Free energy of the spin-½ Heisenberg ferromagnet on the bilayer honeycomb lattice at T = 4

The infinite bilayer honeycomb lattice has sites A, B, C and D in each cell (x,y). The bonds are A–B, A–C, A–C(−1,0), A–C(0,−1), B–D, B–D(−1,0), B–D(0,−1), C–D and their translates, where a bare letter means cell 0. Each site has Pauli matrices σ = (X, Y, Z), and H is the sum of −σᵢ·σⱼ over bonds. Bound f = −T ln tr e^(−H/T) per site.

Bounds are rounded outwards (lower ones down, upper ones up). Gaps and their scale Δ come from the printed numbers, and Δ is rounded up.

Cover the lattice with copies of a tile of N sites. The product of their Gibbs states gives Nf ≤ −T ln tr e^(−H_tile/T) + ⟨cut bonds⟩ (Gibbs–Bogoliubov). For a lower bound, put bonds related by H's symmetries in one class, and divide each coupling in the tile by the share of its class that the tiles keep. H is then the mean of that tiling's symmetric images, and as f is concave in H, Nf is at least the scaled tile's free energy.

The tile 1 = A, 2 = B, 3 = C, 4 = D has these levels.
total spin 0: 0, 8
total spin 1: 0 (×2), 4
total spin 2: −4
The trace is 5e^(1) + 7 + 3e^(−1) + e^(−2) ≈ 21.8304, and the cut bonds average zero, so f ≤ −3.0833. Scaling 1–3, 2–4 by 3 makes the trace 5e^(2) + 3e^(1) + e^(0.65) + 3e^(−1) + 3e^(−2) + e^(−4.65) ≈ 48.53, so f ≥ −3.8822.

These are the bounds from the most compact tiles found, with times that leave out that search.
N | bonds kept | f ≥ | f ≤ | time
4 | 4 of 8 | −3.8822 | −3.0833 | 0.01 s
8 | 10 of 16 | −3.6643 | −3.1568 | 0.03 s
12 | 18 of 24 | −3.5364 | −3.2307 | 2 s

Now order the sites by y, then x, then letter. Give each a shield, a few earlier sites, and let h be its bonds to earlier sites. By strong subadditivity, f is at least the mean over sites of ⟨h⟩ − T[S(site and shield) − S(shield)]. Each term alone is at least −T ln λmax(R), where R is e^(−h/T) traced over the site.
A has the earlier neighbours C(−1,0), C(0,−1), and R has eigenvalues 2.000, 2.444 (×3). Its shield then grows by D(−1,0), D(0,−1), C(1,−1), D(1,−1).
B has the earlier neighbours A, D(−1,0), D(0,−1), and R has eigenvalues 2.162 (×4), 2.861 (×4). Its shield then grows by D(1,−1), C(1,−1), D(2,−1).
C has the earlier neighbour A, and R = 2.162. Its shield then grows by B, C(1,−1), D(1,−1), C(−1,0), C(2,−1).
D has the earlier neighbours C, B, and R has eigenvalues 2.000, 2.444 (×3). Its shield then grows by D(1,−1), C(1,−1), D(−1,0), D(2,−1).
So −ln(2.444 × 2.861 × 2.162 × 2.444) gives f ≥ −3.61. The Markov entropy decomposition instead minimizes that mean over density matrices that agree wherever their images under H's symmetries overlap, with shields grown to k sites. Its gap to the best tiling's f ≤ −3.2307 is given relative to Δ = 0.624, the most that the best lower bound lets f lie below −T ln 2.
k | unknown averages | f ≥ | gap/Δ | time
1 | 7 | −3.5943 | 58% | 0.2 s
2 | 7 | −3.5047 | 44% | 0.1 s
3 | 22 | −3.4299 | 32% | 0.4 s
4 | 63 | −3.4042 | 28% | 0.8 s
5 | 217 | −3.3975 | 27% | 4 s
6 | 1017 | −3.3964 | 27% | 26 s

These are some uncertified averages in the density matrices that attain those bounds.
average | k = 1 | k = 2 | k = 6
⟨XX⟩ on A, B | 0.239 | 0.215 | 0.196
⟨XX⟩ on A, C | 0.237 | 0.225 | 0.185
⟨ZZ⟩ on C(−1,0), C(0,−1) | 0.333 | 0.333 | 0.052
⟨ZZ⟩ on A, D(−1,0) | 0.333 | 0.167 | 0.092

For comparison, the high-temperature series −T ln 2 − 3T⁻¹ + 2T⁻² + (17/4)T⁻³ is no bound. It is set beside the bounds on f here.
T | k = 5 ≥ | tiles ≤ | series
16 | −11.271 | −11.224 | −11.269
8 | −5.889 | −5.800 | −5.881
4 | −3.398 | −3.230 | −3.331
2 | −2.430 | −2.128 | −1.855
1 | −2.162 | −1.738 | 2.557